The hyperfine ground state of a trapped electron with 108 nuclei

A spin 1/2, S₁, has H = Σ A S₁·I (model values, MHz) with 6 × ³⁵Cl (I = 3/2, A = 60), 6 × ³⁵Cl (I = 3/2, A = 40), 8 × ³⁵Cl (I = 3/2, A = 30), 8 × ³⁵Cl (I = 3/2, A = 24), 8 × ²³Na (I = 3/2, A = 20), 24 × ³⁵Cl (I = 3/2, A = 15), 24 × ¹⁹F (I = 1/2, A = 10) and 24 × ¹⁹F (I = 1/2, A = 5). Bound the lowest energy E₀.

Bounds are rounded outwards (lower ones down, upper ones up), term by term in the sums for δ and for the coupled state. Errors come from the printed bounds.

E₀ is at least the sum of the minima of H's parts, and for spins a ≤ b a dot product lies between −a(b+1) and ab. Nucleus by nucleus, E₀ ≥ −6×60×(1/2)×(3/2 + 1) − 6×40×(1/2)×(3/2 + 1) − 8×30×(1/2)×(3/2 + 1) − 8×24×(1/2)×(3/2 + 1) − 8×20×(1/2)×(3/2 + 1) − 24×15×(1/2)×(3/2 + 1) − 24×10×(1/2)×(1/2 + 1) − 24×5×(1/2)×(1/2 + 1) = −2210.

Call the groups' total spins S₂ to S₉. A star of bonds has no sign problem, so by Perron–Frobenius the ground state has each at its largest size, K = 6×3/2 = 9 for S₂, 6×3/2 = 9 for S₃, 8×3/2 = 12 for S₄, 8×3/2 = 12 for S₅, 8×3/2 = 12 for S₆, 24×3/2 = 36 for S₇, 24×1/2 = 12 for S₈ and 24×1/2 = 12 for S₉. Lieb–Mattis gives its total spin, S = |9 + 9 + 12 + 12 + 12 + 36 + 12 + 12 − 1/2| = 227/2. The collinear state gives E₀ ≤ −(1/2)×(60×9 + 40×9 + 30×12 + 24×12 + 20×12 + 15×36 + 10×12 + 5×12) = −1254, and group by group E₀ ≥ −60×(1/2)×(9 + 1) − 40×(1/2)×(9 + 1) − 30×(1/2)×(12 + 1) − 24×(1/2)×(12 + 1) − 20×(1/2)×(12 + 1) − 15×(1/2)×(36 + 1) − 10×(1/2)×(12 + 1) − 5×(1/2)×(12 + 1) = −1356.

Slice the couplings into nested layers, each with one coupling to a sum of spins S(…):
  20 S₁·S₂ ≥ −20×(1/2)×(9 + 1) = −100
  10 S₁·S(2,3) ≥ −10×(1/2)×(18 + 1) = −95
  6 S₁·S(2,3,4) ≥ −6×(1/2)×(30 + 1) = −93
  4 S₁·S(2,3,4,5) ≥ −4×(1/2)×(42 + 1) = −86
  5 S₁·S(2…6) ≥ −5×(1/2)×(54 + 1) = −137.5
  5 S₁·S(2…7) ≥ −5×(1/2)×(90 + 1) = −227.5
  5 S₁·S(2…8) ≥ −5×(1/2)×(102 + 1) = −257.5
  5 S₁·S(2…9) ≥ −5×(1/2)×(114 + 1) = −287.5
So E₀ ≥ −1284.

For spin 1/2 and A > 0 the ground state has every group up and the central spin down, mixed with single flip-flops. Its energy is −ΣAK/2 − δ, where the secular equation reads δ = Σ A²K/(2ΣAK + 2δ − A). Here 2ΣAK = 5016 and A²K = 60²×9 = 32400, 40²×9 = 14400, 30²×12 = 10800, 24²×12 = 6912, 20²×12 = 4800, 15²×36 = 8100, 10²×12 = 1200, 5²×12 = 300. The right side falls with δ, so upper and lower bounds alternate, starting from half the largest A:
  δ ≤ 30 gives δ ≥ 32400/5016 + 14400/5036 + 10800/5046 + 6912/5052 + 4800/5056 + 8100/5061 + 1200/5066 + 300/5071 ≥ 6.45 + 2.85 + 2.14 + 1.36 + 0.94 + 1.6 + 0.23 + 0.05 = 15.62
  δ ≥ 15.62 gives δ ≤ 32400/4987.24 + 14400/5007.24 + 10800/5017.24 + 6912/5023.24 + 4800/5027.24 + 8100/5032.24 + 1200/5037.24 + 300/5042.24 ≤ 6.5 + 2.88 + 2.16 + 1.38 + 0.96 + 1.61 + 0.24 + 0.06 = 15.79
  δ ≤ 15.79 gives δ ≥ 32400/4987.58 + 14400/5007.58 + 10800/5017.58 + 6912/5023.58 + 4800/5027.58 + 8100/5032.58 + 1200/5037.58 + 300/5042.58 ≥ 6.496 + 2.875 + 2.152 + 1.375 + 0.954 + 1.609 + 0.238 + 0.059 = 15.758
  δ ≥ 15.758 gives δ ≤ 32400/4987.516 + 14400/5007.516 + 10800/5017.516 + 6912/5023.516 + 4800/5027.516 + 8100/5032.516 + 1200/5037.516 + 300/5042.516 ≤ 6.497 + 2.876 + 2.153 + 1.376 + 0.955 + 1.61 + 0.239 + 0.06 = 15.766
So E₀ ≥ −(5016/4 + 15.766) = −1269.766, and E₀ ≤ −1269.758.

From above, couple spins of sizes a and b to c (a ⊗ b → c), step by step. In a coupled state Sᵢ acts as gᵢS(X) (projection theorem), with g = 1 at first. Joining X to Y adds the energy G times the product S(X)·S(Y), where G = Σ A gᵢgⱼ over the bonds between them:
  Align S(2…7) to 90: g = 1/10 for spin 9, 2/15 for spin 12 and 2/5 for spin 36.
  Align S(8,9) to 24: g = 1/2.
  S₁ with S(2…7), 1/2 ⊗ 90 → 179/2: product (8099.75 − 0.75 − 8190)/2 = −45.5, G = 60×(1/10) + 40×(1/10) + 30×(2/15) + 24×(2/15) + 20×(2/15) + 15×(2/5) = 388/15, energy −17654/15; g scales by (0.75 − 45.5)/8099.75 = −1/181 and 182/181.
  S(1…7) with S(8,9), 179/2 ⊗ 24 → 227/2: product (12995.75 − 8099.75 − 600)/2 = 2148, G = 10×(−1/181)×(1/2) + 5×(−1/181)×(1/2) = −15/362, energy < −89.0.
So E₀ ≤ −17654/15 − 89.0 < −1265.9, with S = 227/2.

Diagonalizing 9 states certifies −1269.7623 ≤ E₀ ≤ −1269.7622 MHz. Measured from the upper end, and relative to the 15.7622 that it gains below the collinear state, the errors are 5965% for nuclei, 547% for groups, 90% for layers, 0.024% for δ's lower bound on E₀ and 25% for the coupled state. At total Sᶻ = 227/2, ⟨Sᶻ⟩ ≈ −0.494 for S₁, 8.997 for S₂, 8.999 for S₃, 11.999 for S₄, 11.999 for S₅, 12.000 for S₆, 35.999 for S₇, 12.000 for S₈ and 12.000 for S₉, which add up to it apart from rounding.